Onsager's lower bound for Mt⁸⁺

The meitnerium ion Mt⁸⁺ has 101 electrons and a fixed nucleus, with H = Σᵢ(−½∇ᵢ² − 109/rᵢ) + W (continuum, nonrelativistic, atomic units), where W sums 1/rᵢⱼ over 5050 pairs. Bound its lowest energy E by replacing W with a one-electron potential.

Bounds are rounded outwards (lower ones down, upper ones up). Gaps and percentages come from the printed numbers.

The Hartree–Fock determinant [Rn] 5f¹⁴ 6d ²D gives E ≤ −38370. Its repulsion, 13859, is a spherical Hartree energy of 14425 less X = 566 for exchange and self-interaction. Dropping W leaves hydrogenic shells with 2, 8, 18, 32 and 41 electrons, so E ≥ −109²(2/2 + 8/8 + 18/18 + 32/32 + 41/50) ≥ −57267.

Smear each electron into a unit cloud ∝ exp(−|x − xᵢ|²/s²). By Newton's theorem two clouds repel by at most 1/rᵢⱼ, and the 101 clouds minus any screening charge σ have positive Coulomb energy, a square that we drop. If σ is a sum of Gaussians with charges q and radii a,

W ≥ Σᵢu(rᵢ) − D,  u(r) = Σq erf(r/√(a² + s²))/r − 1/(√(2π)s),  D = ΣΣqq′/√(π(a² + a′²)).

The electrons are now independent, so E is at least the sum of the 101 lowest levels of −½∇² − 109/r + u, less D. One Gaussian, with q = 77, a = 0.19 and s = 0.049, makes u = 77 erf(r/√0.038501)/r − 1/(0.049√(2π)) and D = 77²/(0.19√(2π)) ≤ 12449.10. Sturm counts bound the levels from below, per electron: 1s² −5506.82, 2s² −1063.55, 2p⁶ −1059.89, 3s² −284.64, 3p⁶ −277.92, 3d¹⁰ −263.67, 4s² −90.30, 4p⁶ −84.44, 4d¹⁰ −71.76, 4f¹⁴ −49.93, 5s² −48.60, 5p⁶ −46.14, 5d¹⁰ −41.24, 5f¹⁴ −33.94, 6s² −32.61, 6p⁶ −31.39, 6d −28.97, so E ≥ −28021.57 − 12449.10 ≥ −40471.

Mean radii run from 0.014 to 1.5, so let each electron take, at each r, the allowed s that makes u largest. Each row refits the parameters (the first four rows start from the later ones), and its gap is measured from −38370.

Gaussians in σ | total charge | allowed widths | E ≥ | gap | gap/X | seconds
1 | 77 | 0.049 | −40471 | 2101 | 3.71 | 0.7
6 | 100.85 | 0.039 | −39599 | 1229 | 2.17 | 0.8
5 | 100.9 | 0.023, 0.083 | −39156 | 786 | 1.39 | 1
6 | 101.1 | 0.018, 0.047, 0.14 | −39038 | 668 | 1.18 | 1
1 | 75.8 | all | −40100 | 1730 | 3.06 | 0.6
2 | 92.4 | all | −39097 | 727 | 1.28 | 0.7
3 | 98.1 | all | −38945 | 575 | 1.02 | 2
4 | 99.5 | all | −38925 | 555 | 0.981 | 2
5 | 100 | all | −38923 | 553 | 0.977 | 3
6 | 100.9 | all | −38921 | 551 | 0.973 | 3

Of the first row's gap, more Gaussians alone remove 42%, free widths alone 18%, and both 74%.

With the single width 0.039, (q, a) = (0.75, 0.035), (4, 0.047), (13.2, 0.079), (33.5, 0.19), (34.4, 0.51), (15, 1) gives D ≤ 13694.24 and, per electron, the lower bounds 1s² −5408.25, 2s² −997.35, 2p⁶ −985.11, 3s² −271.13, 3p⁶ −260.29, 3d¹⁰ −235.78, 4s² −83.38, 4p⁶ −77.45, 4d¹⁰ −65.07, 4f¹⁴ −46.39, 5s² −29.56, 5p⁶ −26.94, 5d¹⁰ −21.87, 6s² −15.77, 5f¹⁴ −15.38, 6p⁶ −14.92, 6d −13.52, so E ≥ −25904.64 − 13694.24 ≥ −39599.

The last row's (q, a) = (1.5, 0.013), (4.9, 0.034), (12.7, 0.081), (31.3, 0.19), (35.7, 0.49), (14.8, 1) gives D ≤ 14284.37 (the unrounded sum of self-energies near 69.0, 282, 794, 2057, 1038, 87.4 and cross terms near 228, 262, 278, 123, 25.0, 799, 897, 402, 81.8, 2172, 1030, 211, 2399, 514, 535). At a few radii, with one term for each Gaussian and the smeared electron's self-energy last, adding the terms as rounded:

r | best s | u(r) | screened charge 109 − ru
0.01 | 0.0099 | 92 + 152 + 175 + 185 + 82 + 17 − 40 = 663 | 102.4
0.03 | 0.016 | 48 + 121 + 166 + 184 + 82 + 17 − 25 = 593 | 91.2
0.1 | 0.034 | 15.0 + 48.8 + 113.4 + 167.8 + 80.9 + 16.6 − 11.7 = 430.8 | 65.9
0.3 | 0.081 | 5.0 + 16.3 + 42.3 + 100.2 + 72.2 + 16.2 − 4.9 = 247.3 | 34.8
1 | 0.29 | 1.50 + 4.90 + 12.70 + 31.30 + 35.24 + 12.22 − 1.38 = 96.48 | 12.5
3 | 1.2 | 0.50 + 1.63 + 4.23 + 10.43 + 11.89 + 4.90 − 0.33 = 33.25 | 9.3

Its lowest levels, beside those of the bare nucleus:

subshell | electrons | −109²/2n² | level ≥ | running sum
1s | 2 | −5941 | −5291.94 | −10583.88
2s | 2 | −1485 | −960.85 | −12505.58
2p | 6 | −1485 | −937.26 | −18129.14
3s | 2 | −660 | −262.10 | −18653.34
3p | 6 | −660 | −249.64 | −20151.18
3d | 10 | −660 | −225.80 | −22409.18
4s | 2 | −371 | −76.99 | −22563.16
4p | 6 | −371 | −70.77 | −22987.78
4d | 10 | −371 | −58.90 | −23576.78
4f | 14 | −371 | −42.08 | −24165.90
5s | 2 | −238 | −22.13 | −24210.16
5p | 6 | −238 | −19.39 | −24326.50
5d | 10 | −238 | −14.37 | −24470.20
5f | 14 | −238 | −7.90 | −24580.80
6s | 2 | −165 | −7.13 | −24595.06
6p | 6 | −165 | −6.15 | −24631.96
6d | 1 | −165 | −4.52 | −24636.48

So E ≥ −24636.48 − 14284.37 ≥ −38921, and the gap of 551 is 1.4% of the upper bound's size and 4.0% of the repulsion. Deleting each Gaussian in turn, without refitting, costs 73, 375, 1251, 3264, 1416 and 99.

Evaluating each step in the determinant splits the gap (uncertified):

source | first row | last row
smearing | 791 | 239
square: clouds about their spherical mean | 472 | 307
square: that mean minus σ | 724 | 1
the rest: orbital relaxation, mesh and rounding | 114 | 4

The hole energy, u minus the potential of σ, stands in for exchange. Per electron:

orbital | ⟨r⟩ | s there | exchange | hole energy | ratio
1s | 0.014 | 0.011 | −38.6 | −58.5 | 1.5
2s | 0.058 | 0.023 | −16.4 | −28.3 | 1.7
2p | 0.048 | 0.021 | −16.3 | −31.4 | 1.9
3s | 0.14 | 0.043 | −8.69 | −15.7 | 1.8
3p | 0.13 | 0.041 | −8.57 | −16.5 | 1.9
3d | 0.12 | 0.038 | −8.45 | −17.4 | 2.1
4s | 0.29 | 0.079 | −4.78 | −8.73 | 1.8
4p | 0.29 | 0.079 | −4.63 | −8.92 | 1.9
4d | 0.28 | 0.076 | −4.38 | −9.06 | 2.1
4f | 0.26 | 0.071 | −4.03 | −9.20 | 2.3
5s | 0.58 | 0.16 | −2.49 | −4.62 | 1.9
5p | 0.59 | 0.16 | −2.35 | −4.55 | 1.9
5d | 0.63 | 0.17 | −2.04 | −4.28 | 2.1
5f | 0.73 | 0.20 | −1.51 | −3.66 | 2.4
6s | 1.2 | 0.37 | −0.901 | −1.96 | 2.2
6p | 1.3 | 0.41 | −0.749 | −1.81 | 2.4
6d | 1.5 | 0.50 | −0.596 | −1.47 | 2.5

Summed over the determinant's electrons, hole energies overshoot exchange by 40, 114, 151, 153, 70 and 9.4 in shells n = 1, 2, 3, 4, 5 and 6. The gap is 136 times the 6d orbital's binding energy, 4.05, far too coarse for ionization energies.